Bottom of the lowest band, from local energies, in a hexagonal lattice with space group P3m1

A particle in the infinite continuum has H = −∇² + V, where

V = C₁ + 0.6 C₂
C₁ = cos z
C₂ = sin(x + z) − sin(y − z) − sin(x − y − z)

The coordinates are the phases bᵢ·r of the cell's reciprocal basis, so ∇² = ∂x² + ∂x∂y + ∂y² + 0.5∂z², with energies in units of ħ²b₁²/2m. Reciprocal vectors G = (h, j, l) have integer entries, and |G|² = h² + hj + j² + 0.5l². Bound the least energy E₀, which is measured from V's mean.

Bounds are rounded outwards (lower ones down, upper ones up). Percentages come from the printed numbers.

Term by term V ≥ −(1×1 + 0.6×3) = −2.8, and subdividing the cell proves V ≥ v = −2.72. To improve on E₀ ≥ −2.72, write H = (∇ + ∇S)†·(∇ + ∇S) + ε, with S real and periodic. Here ε = V + ∇²S − |∇S|² is the local energy of exp(−S). The first term is nonnegative and annihilates exp(−S), so min ε ≤ E₀ ≤ max ε (Barta).

Build S from C₁ and C₂. Each symmetrized wave C below has −∇²C = tC, so its coefficient in ∇Cᵢ·∇Cⱼ is that in CᵢCⱼ times (tᵢ + tⱼ − t)/2.

wave | t | size at most
C₁ | 0.5 | 1
C₂ | 1.5 | 3
C₃ = sin x − sin y − sin(x − y) | 1 | 3
C₄ = cos 2z | 2 | 1
C₅ = cos(2x − y) + cos(x − 2y) + cos(x + y) | 3 | 3
C₆ = sin(x + 2z) − sin(y − 2z) − sin(x − y − 2z) | 3 | 3
C₇ = cos(x − 2z) + cos(y + 2z) + cos(x − y + 2z) | 3 | 3
C₈ = cos(2x + 2z) + cos(2y − 2z) + cos(2x − 2y − 2z) | 6 | 3

C₁² = 1/2 + (1/2) C₄, so |∇C₁|² = 1/4 − (1/4) C₄
C₁C₂ = (1/2) C₃ + (1/2) C₆, so ∇C₁·∇C₂ = (1/4) C₃ − (1/4) C₆
C₂² = 3/2 + C₅ − C₇ − (1/2) C₈, so |∇C₂|² = 9/4 + (3/4) C₈

For S = s₁C₁ + s₂C₂, ε has mean −0.25 s₁² − 2.25 s₂², and its terms include C₁ times 1 − 0.5 s₁ and C₂ times 0.6 − 1.5 s₂.

The coefficients 2 and 0.4 would make ∇²S cancel V. Tuned for a term-by-term estimate, S = 0.4 C₂ gives
ε = −0.36 + C₁ − 0.12 C₈.
The waves add up to at most 1.3600 in size, so E₀ ≥ −1.720.

Tuned for the true minimum, S = 0.38 C₁ + 0.3 C₂ gives
ε = −0.2386 + 0.81 C₁ + 0.15 C₂ − 0.057 C₃ + 0.0361 C₄ + 0.057 C₆ − 0.0675 C₈.
Subdivision proves −1.398 ≤ ε ≤ 1.21 everywhere.

Since min ε is concave in S, it can be maximized numerically, and then proved by subdivision. The listed waves join S in order of their terms' sizes in the last ε above. The shortfall is measured from the upper end of −0.9250 ≤ E₀ ≤ −0.9249, which Ritz's method and a Schur complement give in 747 fully symmetric functions (the ground state is positive, so it has that symmetry).

waves in S | rounded coefficients of C₁, C₂ | E₀ ≥ | relative shortfall | time
C₁ and C₂ | 0.38, 0.30 | −1.398 | 51% | 47 ms
+ C₃, C₈ | 0.64, 0.30 | −1.117 | 21% | 0.1 s
+ C₄, C₅, C₆, C₇ | 0.92, 0.31 | −1.066 | 15% | 0.8 s
+ 8 more from the previous row's ε | 1.1, 0.28 | −0.997 | 7.8% | 4.6 s
+ 16 more from the previous row's ε | 1.2, 0.31 | −0.964 | 4.2% | 1.1 s

Second-order perturbation theory gives −1²×(1/2)/0.5 − 0.6²×(3/2)/1.5 ≈ −1.360, which is provably too low, by about 47% of |E₀|.

Scale V by λ, and compare the first row's bound and relative shortfall with those of the Schur complement on the 9 functions of least t, which lowers λV among the rest to a floor proved afresh for each λ. Barta's bounds use the unrounded coefficients.

λ | E₀ at most | floor of λV | rounded coefficients in S | Barta | Schur
0.25 | −0.08022 | −0.679 | 0.32, 0.084 | −0.1931 (141%) | −0.08091 (0.86%)
1 | −0.9249 | −2.72 | 0.38, 0.30 | −1.398 (51%) | −1.288 (39%)
4 | −6.82 | −10.9 | 1.3, 0.59 | −7.72 (13%) | −10.54 (55%)
16 | −35.0 | −43.5 | 2.6, 1.3 | −36.6 (4.6%) | −49.2 (41%)

Barta's bound is the higher only at λ = 4 and 16.